A Schur complement for hard-core bosons on a graph of six sites and nine bonds

The bonds ⟨ij⟩ are 1–2, 1–3, 1–4, 2–5, 3–4, 3–6, 4–5, 4–6, 5–6. N bosons, at most one to a site, have H = Σ [V nᵢnⱼ − t(bᵢ†bⱼ + bⱼ†bᵢ)]. Enclose the lowest eigenvalue E₀ for
  (a) N = 4; t = 1 on 1–2, 2–5 and 2 elsewhere; V = 8 on 1–4, 4–5, 3 on 1–3, 3–6, 5–6 and 1 elsewhere
  (b) N = 4; t = 1 on 3–6, 3 on 1–2, 1–4, 2–5, 4–5 and 2 elsewhere; V = −1 on 1–3, 5–6, 6 on 1–4, 4–5 and 8 elsewhere
  (c) N = 4; t = 1; V = −2

Bounds, including intermediate ones, are rounded outwards (lower ones down, upper ones up). Percentages come from the rounded numbers as printed.

(a) No off-diagonal element is positive, so by Perron–Frobenius some ground state is nonnegative and has every symmetry. Up to the site permutation (1 5)(3 6), the amplitudes (with their weights) are ψ₁ on 111100 (2), ψ₂ on 111010 (2), ψ₃ on 111001 (2), ψ₄ on 110110 (1), ψ₅ on 110101 (2), ψ₆ on 101110 (2), ψ₇ on 101101 (2), ψ₈ on 101011 (1), ψ₉ on 011101 (1). The weight w counts the configurations that share an amplitude. H is symmetric for the squared norm Σ wψ², and ⟨H⟩ = Σ wψ(Hψ)/Σ wψ². On the amplitudes, H acts as
  (Hψ)₁ = 13ψ₁ − 2ψ₂ − 2ψ₃ − 2ψ₅ − ψ₆
  (Hψ)₂ = −2ψ₁ + 3ψ₂ − 2ψ₃ − 2ψ₄ − 2ψ₅
  (Hψ)₃ = −2ψ₁ − 2ψ₂ + 7ψ₃ − 2ψ₅ − ψ₈ − 2ψ₉
  (Hψ)₄ = −4ψ₂ + 18ψ₄ − 4ψ₅
  (Hψ)₅ = −2ψ₁ − 2ψ₂ − 2ψ₃ − 2ψ₄ + 10ψ₅ − ψ₆ − 2ψ₉
  (Hψ)₆ = −ψ₁ − ψ₅ + 18ψ₆ − 2ψ₇ − 2ψ₈
  (Hψ)₇ = −2ψ₆ + 16ψ₇ − 2ψ₈ − ψ₉
  (Hψ)₈ = −2ψ₃ − 4ψ₆ − 4ψ₇ + 9ψ₈
  (Hψ)₉ = −4ψ₃ − 4ψ₅ − 2ψ₇ + 5ψ₉

Single out ψ₂, which has the lowest diagonal entry. Call its index a, and write Hₐₖ for the coefficient of ψₖ in (Hψ)ₐ. The block Q of the other amplitudes has no positive off-diagonal element. So for any positive vector u, it exceeds the diagonal matrix of the ratios dₖ = (Qu)ₖ/uₖ by a sum of squares. Eliminating those amplitudes then proves H ≥ E, if E is below every dₖ and Σₖ HₐₖHₖₐ/(dₖ − E) ≤ Hₐₐ − E. With u = (3, 6, 3, 5, 1, 1, 2, 8) the ratios are 16/3, 4/3, 34/3, 9/5, 4, 2, −1, −3/4, and E = −1.19 passes:
  4/(16/3 + 1.19) + 4/(4/3 + 1.19) + 8/(34/3 + 1.19) + 4/(9/5 + 1.19) ≤ 4.1750 ≤ 3 + 1.19 = 4.19.

For an upper bound, ψ = (4, 12, 9, 4, 7, 1, 1, 3, 11) has Hψ = (−5, −12, −8, −4, −11, −1, −3, 1, −11) and ⟨H⟩ = (−40 − 288 − 144 − 16 − 154 − 2 − 6 + 3 − 121)/(32 + 288 + 162 + 16 + 98 + 2 + 2 + 9 + 121) = −384/365 ≤ −1.0520. Second-order perturbation theory, Hₐₐ − Σₖ HₐₖHₖₐ/(Hₖₖ − Hₐₐ), gives 3 − 2/5 − 1 − 8/15 − 4/7 ≈ 0.495, provably too high.

Hence −1.19 ≤ E₀ ≤ −1.0520, a gap of 2.3% of the trial energy's depth below the best unsymmetrized configuration (at 5). Numerically (uncertified) E₀ ≈ −1.0587, so the lower bound has 95% of the slack.

(b) Now
  (Hψ)₁ = 21ψ₁ − 3ψ₂ − 2ψ₃ − ψ₅ − 3ψ₆
  (Hψ)₂ = −3ψ₁ + 14ψ₂ − 2ψ₃ − 2ψ₄ − 3ψ₅
  (Hψ)₃ = −2ψ₁ − 2ψ₂ + 15ψ₃ − 2ψ₅ − 3ψ₈ − 3ψ₉
  (Hψ)₄ = −4ψ₂ + 28ψ₄ − 4ψ₅
  (Hψ)₅ = −ψ₁ − 3ψ₂ − 2ψ₃ − 2ψ₄ + 22ψ₅ − 3ψ₆ − 2ψ₉
  (Hψ)₆ = −3ψ₁ − 3ψ₅ + 18ψ₆ − 2ψ₇ − 2ψ₈
  (Hψ)₇ = −2ψ₆ + 29ψ₇ − 3ψ₈ − 3ψ₉
  (Hψ)₈ = −6ψ₃ − 4ψ₆ − 6ψ₇ + 6ψ₈
  (Hψ)₉ = −6ψ₃ − 4ψ₅ − 6ψ₇ + 24ψ₉

Single out ψ₈. With u = (1, …, 1) the ratios are 12, 4, 6, 20, 9, 10, 24, 8, and E = 0.76 passes:
  18/(6 − 0.76) + 8/(10 − 0.76) + 18/(24 − 0.76) ≤ 5.0755 ≤ 6 − 0.76 = 5.24.

With u = (4, 5, 13, 2, 5, 8, 6, 7) the ratios are 7/2, 13/5, 146/13, 8, 23/5, 105/8, 137/6, 34/7, and E = 2.35 passes:
  18/(146/13 − 2.35) + 8/(105/8 − 2.35) + 18/(137/6 − 2.35) ≤ 3.6481 ≤ 6 − 2.35 = 3.65.

For an upper bound, ψ = (2, 3, 9, 1, 3, 5, 4, 27, 4) has Hψ = (−3, 7, 26, 4, 12, 13, 13, 64, 6) and ⟨H⟩ = (−12 + 42 + 468 + 4 + 72 + 130 + 104 + 1728 + 24)/(8 + 18 + 162 + 1 + 18 + 50 + 32 + 729 + 16) = 1280/517 ≤ 2.4759. Second-order perturbation theory gives 6 − 2 − 2/3 − 18/23 ≈ 2.551, provably too high.

Hence 2.35 ≤ E₀ ≤ 2.4759, a gap of 3.6% of the trial energy's depth below the best unsymmetrized configuration (at 6). Numerically E₀ ≈ 2.4647, so the lower bound has 91% of the slack.

(c) Now
  (Hψ)₁ = −8ψ₁ − ψ₂ − ψ₃ − ψ₅ − ψ₆
  (Hψ)₂ = −ψ₁ − 7ψ₂ − ψ₃ − ψ₄ − ψ₅
  (Hψ)₃ = −ψ₁ − ψ₂ − 6ψ₃ − ψ₅ − ψ₈ − ψ₉
  (Hψ)₄ = −2ψ₂ − 8ψ₄ − 2ψ₅
  (Hψ)₅ = −ψ₁ − ψ₂ − ψ₃ − ψ₄ − 6ψ₅ − ψ₆ − ψ₉
  (Hψ)₆ = −ψ₁ − ψ₅ − 9ψ₆ − ψ₇ − ψ₈
  (Hψ)₇ = −ψ₆ − 10ψ₇ − ψ₈ − ψ₉
  (Hψ)₈ = −2ψ₃ − 2ψ₆ − 2ψ₇ − 6ψ₈
  (Hψ)₉ = −2ψ₃ − 2ψ₅ − 2ψ₇ − 6ψ₉

Single out ψ₇. With u = (1, …, 1) the ratios are −12, −11, −11, −12, −12, −12, −10, −10, and E = −12.83 passes:
  1/(−12 + 12.83) + 2/(−10 + 12.83) + 2/(−10 + 12.83) ≤ 2.6183 ≤ −10 + 12.83 = 2.83.

With u = (22, 16, 19, 18, 22, 35, 30, 26) the ratios are −134/11, −193/16, −230/19, −110/9, −134/11, −389/35, −48/5, −119/13, and E = −12.27 passes:
  1/(−389/35 + 12.27) + 2/(−48/5 + 12.27) + 2/(−119/13 + 12.27) ≤ 2.2562 ≤ −10 + 12.27 = 2.27.

For an upper bound, ψ = (7, 5, 6, 6, 7, 12, 14, 10, 9) has Hψ = (−86, −61, −74, −72, −87, −146, −171, −124, −108) and ⟨H⟩ = (−1204 − 610 − 888 − 432 − 1218 − 3504 − 4788 − 1240 − 972)/(98 + 50 + 72 + 36 + 98 + 288 + 392 + 100 + 81) = −4952/405 ≤ −12.2271. Second-order perturbation theory gives −10 − 1 − 1/2 − 1/2 = −12, provably too high.

Hence −12.27 ≤ E₀ ≤ −12.2271, a gap of 1.9% of the trial energy's depth below the best unsymmetrized configuration (at −10). Numerically E₀ ≈ −12.2291, so the lower bound has 95% of the slack.